Lower bounds from smaller clusters, for a biexciton with hole masses 2 and 1 and electron masses 5 and 2

Four point charges move in continuous three-dimensional space, with H = Σ pᵢ²/2mᵢ + Σᵢ<ⱼ qᵢqⱼ/rᵢⱼ and ħ = 1. Particles 1 to 4 have charges −1, +1, −1, +1 and masses 5, 2, 2, 1. E is the bottom of the spectrum, at zero total momentum. Labels such as 12 name groups of particles. Bound E by splitting H.

Bounds are rounded outwards (lower ones down, upper ones up). Gaps, and percentages of them, come from the printed numbers.

If H is split into pieces, E is at least the sum of their ground energies. An attraction −g/r with kinetic energy νk²/2, where the momentum k is conjugate to the separation, has the ground energy −g²/(2ν). An isolated pair has ν = 1/mᵢ + 1/mⱼ:
attracting pairs | g | ν | energy alone
12 | 1 | 0.7 | −5/7
14 | 1 | 1.2 | −5/12
23 | 1 | 1 | −0.5
34 | 1 | 1.5 | −1/3

Drop the repulsions (13, 24) and divide each particle's kinetic energy equally among its attractions. Rounded down, the pairs get ν₁₂ = 0.35; ν₁₄ = 0.6; ν₂₃ = 0.5; ν₃₄ = 0.75, so E ≥ −½[1/0.35 + 1/0.6 + 1/0.5 + 1/0.75] ≥ −3.9286. Better, particle 1 gives 0.77 to 12 and 0.23 to 14; 2 gives 0.79 to 12 and 0.21 to 23; 3 gives 0.89 to 23 and 0.11 to 34; 4 gives 0.5 to 14 and 0.5 to 34. Then ν₁₂ = 0.549; ν₁₄ = 0.546; ν₂₃ = 0.55; ν₃₄ = 0.555, and E ≥ −½[1/0.549 + 1/0.546 + 1/0.55 + 1/0.555] ≥ −3.6365.

At zero total momentum p₁ can be eliminated, and any combination Σcₙpₙ with cⱼ − cᵢ = 1 (and c₁ = 0) is conjugate to the separation of i and j. A semidefinite program picks
k₁₂ = p₂ + 0.493p₃ + 0.286p₄, ν₁₂ = 0.593
k₁₄ = 0.15p₂ + 0.298p₃ + p₄, ν₁₄ = 0.818
k₂₃ = −0.331p₂ + 0.669p₃ + 0.184p₄, ν₂₃ = 0.734
k₃₄ = −0.091p₂ − 0.415p₃ + 0.585p₄, ν₃₄ = 0.897
To three decimals, Σνk² is 0.699p₂² + 0.7p₃² + 1.198p₄² + 0.401p₂·p₃ + 0.4p₂·p₄ + 0.4p₃·p₄, and twice the kinetic energy is 0.7p₂² + 0.7p₃² + 1.2p₄² + 0.4p₂·p₃ + 0.4p₂·p₄ + 0.4p₃·p₄. Unrounded, the latter minus the former is positive semidefinite. So E ≥ −½[1/0.593 + 1/0.818 + 1/0.734 + 1/0.897] ≥ −2.6931.

A triple can also keep part of a repulsion. Each takes a positive part of the kinetic form, which fixes its three ν (rounded here, with their shares of the isolated values; the rest of each is spent in triples that lack that pair). Its energy is at least inf (hφ)/φ for its Hamiltonian h and any φ > 0 (Barta). Here log φ is a polynomial of 255 terms in compactified distances, and Bernstein expansions verify the infimum. With optimized shares:
124: potential −0.47/r₁₂ − 0.62/r₁₄ + 0.59/r₂₄, with ν₁₂ = 0.3147 (45%), ν₁₄ = 0.5277 (44%), ν₂₄ = 0.2409 (16%). Its pair 14 alone would have −0.3642, and the triple is above −0.36745.
123: potential −0.53/r₁₂ − 0.67/r₂₃ + 0.68/r₁₃, with ν₁₂ = 0.3803 (54%), ν₂₃ = 0.5824 (58%), ν₁₃ = 0.0770 (11%). Its pair 23 alone would have −0.3854, and the triple is above −0.38787.
234: potential −0.33/r₂₃ − 0.52/r₃₄ + 0.41/r₂₄, with ν₂₃ = 0.3582 (36%), ν₃₄ = 0.6675 (45%), ν₂₄ = 0.0892 (5.9%). Its pair 34 alone would have −0.2025, and the triple is above −0.20405.
134: potential −0.38/r₁₄ − 0.48/r₃₄ + 0.32/r₁₃, with ν₁₄ = 0.5756 (48%), ν₃₄ = 0.7060 (47%), ν₁₃ = 0.0328 (4.7%). Its pair 34 alone would have −0.1632, and the triple is above −0.20420.
So E ≥ −0.36745 − 0.38787 − 0.20405 − 0.20420 ≥ −1.1636.

Alternatively, keep all six forces. At each distance R of its nuclei, a hydrogen molecule's electrons lie above the clamped curve W(R), which includes 1/R and is bounded below separately. Let −ε(s) be the resulting lower bound on the nuclear motion sk²/2 + W, so that ε(0) = 1.1746. Reversing all charges, let 2 and 4 play the molecule's electrons, with an inverse mass of at least a = 0.5, and keep only the relative motion of 1 and 3, whose inverse masses, rounded down, add up to ν = 0.7. Scaling gives s = ν/a ≥ 1.4, and E ≥ −ε/a = −1.0118/0.5 ≥ −2.0236. Better, give a share θ of the whole potential to this molecule, with a = 0.5, and the rest to a second, of opposite charges, in which 1 and 3 play the electrons, with inverse mass b = 0.2. What is left lets the nuclei vibrate with s = (0.7 − 2b)/a ≥ 0.6 and (1.5 − 2a)/b ≥ 2.5. So E ≥ −1.0123θ²/a − 1.0118(1 − θ)²/b, whose maximum, near θ = 0.714, is at least −1.4460. The value ε = 1.0118 isn't set by the well, but is all that is proved about W beyond R = 170.

From above, 200 correlated Gaussians give E ≤ −1.0495, in ball arithmetic. Relative to that energy:
pieces | E ≥ | gap | seconds
pairs, equal shares | −3.9286 | 274% | –
pairs, tuned shares | −3.6365 | 246% | –
pairs, mixed momenta | −2.6931 | 157% | 0.03
triples | −1.1636 | 11% | 110
one hydrogen molecule | −2.0236 | 93% | –
two hydrogen molecules | −1.4460 | 38% | –
Thus −1.1636 ≤ E ≤ −1.0495, from the row for triples. Triples close 93% of the gap that pairs leave.

The rest is uncertified. The triples' own trial energies add up to −1.1559, so up to about 6.7% of their gap comes from bounding them, and the rest from the splitting. With the repulsions dropped, the best triples would give about −2.61. In the Gaussian state the repulsion is 0.269 (13) and 0.257 (24), or 32% of the pairs' gap of 1.6436. Each triple's mean in that state exceeds its bound. The last column is the loss, relative to |E|, of the best splitting without that triple and its copies.
triple | mean | excess, over all copies | loss without it
124 | −0.33280 | 0.03465 | 20%
123 | −0.36501 | 0.02286 | 34%
234 | −0.17850 | 0.02555 | 13%
134 | −0.17328 | 0.03092 | 14%

The relaxations' optimal ⟨1/r⟩, beside the Gaussian state's:
pairs | coupling | pairs' optimum | triples' optimum | Gaussians
12 | −1 | 1.69 | 1.1 | 1.36
13 | +1 | dropped | 0.41 | 0.269
14 | −1 | 1.22 | 0.63 | 0.295
23 | −1 | 1.36 | 0.67 | 0.316
24 | +1 | dropped | 0.33 | 0.257
34 | −1 | 1.11 | 0.62 | 0.650